Ising model on the pyrochlore lattice: how to share the energy among clusters

The infinite pyrochlore lattice has sites (0,0,0), (1,1,0), (1,0,1), (0,1,1), repeated with periods (2,2,0), (2,0,2) and (0,2,2), with metric R² = x² + y² + z². Each site has a spin σ = ±1, and H = Σ J σᵢσⱼ, counting each pair once, with couplings labelled by symmetry class.

class | R² | example | pairs per site
1 | 2 | (0,0,0) to (1,1,0) | 3
2 | 6 | (0,0,0) to (2,−1,1) | 6
3′ | 8 | (0,0,0) to (2,2,0), a site at its midpoint | 3

Bound the ground-state energy per site, E₀, for (J₁, J₂, J₃′) = (6, 2, 1), (12, 8, 5) and (−4, 3, 3).

With spatial averages C = ⟨σᵢσⱼ⟩, the energy per site is E = 3J₁C₁ + 6J₂C₂ + 3J₃′C₃′. If a cluster's energy ε averages to E over its symmetry images, then E₀ ≥ min ε. Equal shares divide each coefficient by the number of such terms in the cluster. Optimized shares, from a linear program, move weight between terms that are congruent under the lattice's symmetries. Consistent marginals also allow differences of congruent products that are not in H, which average to zero too. Every bound is checked exactly on all states. The clusters need not be nested, and a site's letter also stands for its value.

sites | cluster | terms in C₁, C₂, C₃′ | states up to symmetry
7 | a (2,1,−1), b (1,2,−1), c (0,0,0), d (1,1,0), e (2,2,0), f (1,0,1), g (0,1,1) | 12, 6, 3 | 26
8 | a (2,1,−1), b (0,0,0), c (1,1,0), d (2,2,0), e (2,−1,1), f (1,0,1), g (0,1,1), k (2,0,2) | 12, 8, 4 | 84
10 | a (2,1,−1), b (1,2,−1), c (0,0,0), d (1,1,0), e (2,2,0), f (2,−1,1), g (1,0,1), k (0,1,1), l (1,−1,2), m (2,0,2) | 18, 12, 6 | 312
12 | a (2,0,−2), b (3,0,−1), c (2,1,−1), d (2,−2,0), e (3,−1,0), f (0,0,0), g (4,0,0), k (1,1,0), l (2,2,0), m (2,−1,1), o (1,0,1), p (2,0,2) | 18, 18, 6 | 414

The 7-site cluster can be checked by hand. The table below lists its states up to symmetry and a flip of all spins, with their sums of the terms in C₁, C₂, C₃′, and their energies.
For (6, 2, 1), equal shares for (C₁, C₂, C₃′) are (3/2, 2, 1), which gives ε₁ ≥ −7.
For (12, 8, 5), equal shares are (3, 8, 5), which gives ε₂ ≥ −45. Adding (7/2)(ab + ae + be + cf + cg + fg) − (7/2)(ad + bd + cd + de + df + dg), which averages to 0, gives ε₂′ ≥ −24.
For (−4, 3, 3), equal shares are (−1, 3, 3), which gives ε₃ ≥ −33. Adding (10/3)(ab + ae + be + cf + cg + fg) − (10/3)(ad + bd + cd + de + df + dg), which averages to 0, gives ε₃′ ≥ −13.

abcdefg | sums of its terms | 2ε₁ | ε₂ | ε₂′ | ε₃ | 3ε₃′
+++++++ | 12, 6, 3 | 66 | 99 | 99 | 15 | 45
++++++− | 6, 2, 1 | 28 | 39 | 32 | 3 | −11
+++++−− | 4, −2, −1 | 2 | −9 | −9 | −13 | −39
++++−+− | 0, 2, −1 | 6 | 11 | −3 | 3 | −31
++++−−− | −2, 2, −3 | −4 | −5 | −12 | −1 | −23
+++−+++ | 0, 6, 3 | 30 | 63 | 105 | 27 | 201
+++−++− | −2, 2, 1 | 4 | 15 | 36 | 11 | 93
+++−+−− | 0, −2, −1 | −10 | −21 | −7 | −9 | 13
+++−−+− | −4, 2, −1 | −6 | −1 | −1 | 7 | 21
++−++−− | 6, −6, −3 | −12 | −45 | −24 | −33 | −39
++−+−++ | 0, −2, 3 | −2 | −1 | −15 | 3 | −31
++−+−+− | −2, −2, 1 | −12 | −17 | −24 | −1 | −23
++−−−++ | −4, −2, 3 | −14 | −13 | −13 | 7 | 21

For (6, 2, 1), take σ = −1 only where x ≡ 0 mod 2 (4-site cell). Its moments (C₁, C₂, C₃′) are (−1/3, −1/3, 1), so E₀ ≤ −7. The table gives a lowest state of each cluster under equal shares, and its lower bounds. Gaps, in brackets, are relative to the ordering energy (a uniformly random configuration’s energy minus this one’s), 7. An entry “same” repeats the bound to its left.

sites | lowest state | equal | optimized | marginals
7 | ++−−−++ | −7 | same | same
8 | ++−++−−+ | −9 (29%) | −51/7 (4.1%) | −7
10 | ++−−++−−++ | −9 (29%) | −7 | same
12 | +++−−−−−−+++ | −25/3 (19%) | −7 | same

So E₀ = −7. On 8 sites equal shares pick ++−++−−+, which, averaged over the cluster's symmetries, gives ⟨cf⟩ = 1 but ⟨ac⟩ = −1, although these are congruent. On 8 sites optimized shares still allow +++−−−+− (2/7), ++−++−−+ (2/7), ++−−+−+− (1/7) and +−+−+−+− (2/7), which give ⟨abcg⟩ = 3/7 but ⟨abcd⟩ = −1/7.

For (12, 8, 5), take σ = −1 only at (0,2,−2), (1,3,−2), (0,0,0), (1,1,0), (−2,2,0), (3,3,0), (1,0,1), (0,1,1), (3,2,1), (−2,3,1), (−2,0,2), (3,1,2), (−1,0,3), (2,1,3), (1,2,3), (0,3,3), with periods (0,4,0), (4,0,4), (4,0,−4) (32-site cell). Its moments are (0, −1/3, −1/3), so E₀ ≤ −21. Gaps, in brackets, are relative to the ordering energy, 21.

sites | lowest state | equal | optimized | marginals
7 | ++−++−− | −45 (114%) | −24 (14%) | same
8 | +−−++−−+ | −51 (143%) | −73/3 (16%) | −24 (14%)
10 | ++−−++−−++ | −51 (143%) | −24 (14%) | same
12 | +++−−−−−−+++ | −115/3 (83%) | −137/5 (30%) | same

So −24 ≤ E₀ ≤ −21. On 7 sites equal shares pick ++−++−−, which gives ⟨ad⟩ = 0 but ⟨ab⟩ = 1.

For (−4, 3, 3), take σ = −1 only where y ≡ 0, 3 mod 4 (8-site cell). Its moments are (1/3, −1/3, −1/3), so E₀ ≤ −13. Gaps, in brackets, are relative to the ordering energy, 13.

sites | lowest state | equal | optimized | marginals
7 | ++−++−− | −33 (154%) | −13 | same
8 | +−−++−−+ | −31 (138%) | −93/7 (2.2%) | same
10 | ++−−++−−++ | −31 (138%) | −13 | same
12 | +++−−−−−−+++ | −55/3 (41%) | −43/3 (10%) | −13

So E₀ = −13. On 12 sites optimized shares still allow ++++++−+−−−− (2/3) and +++−−−−−−+++ (1/3), which give ⟨bcek⟩ = 1/9 but ⟨abde⟩ = 5/9.

The linear programs for the two largest clusters took 0.1 s on 10 sites and 0.1 s on 12 sites.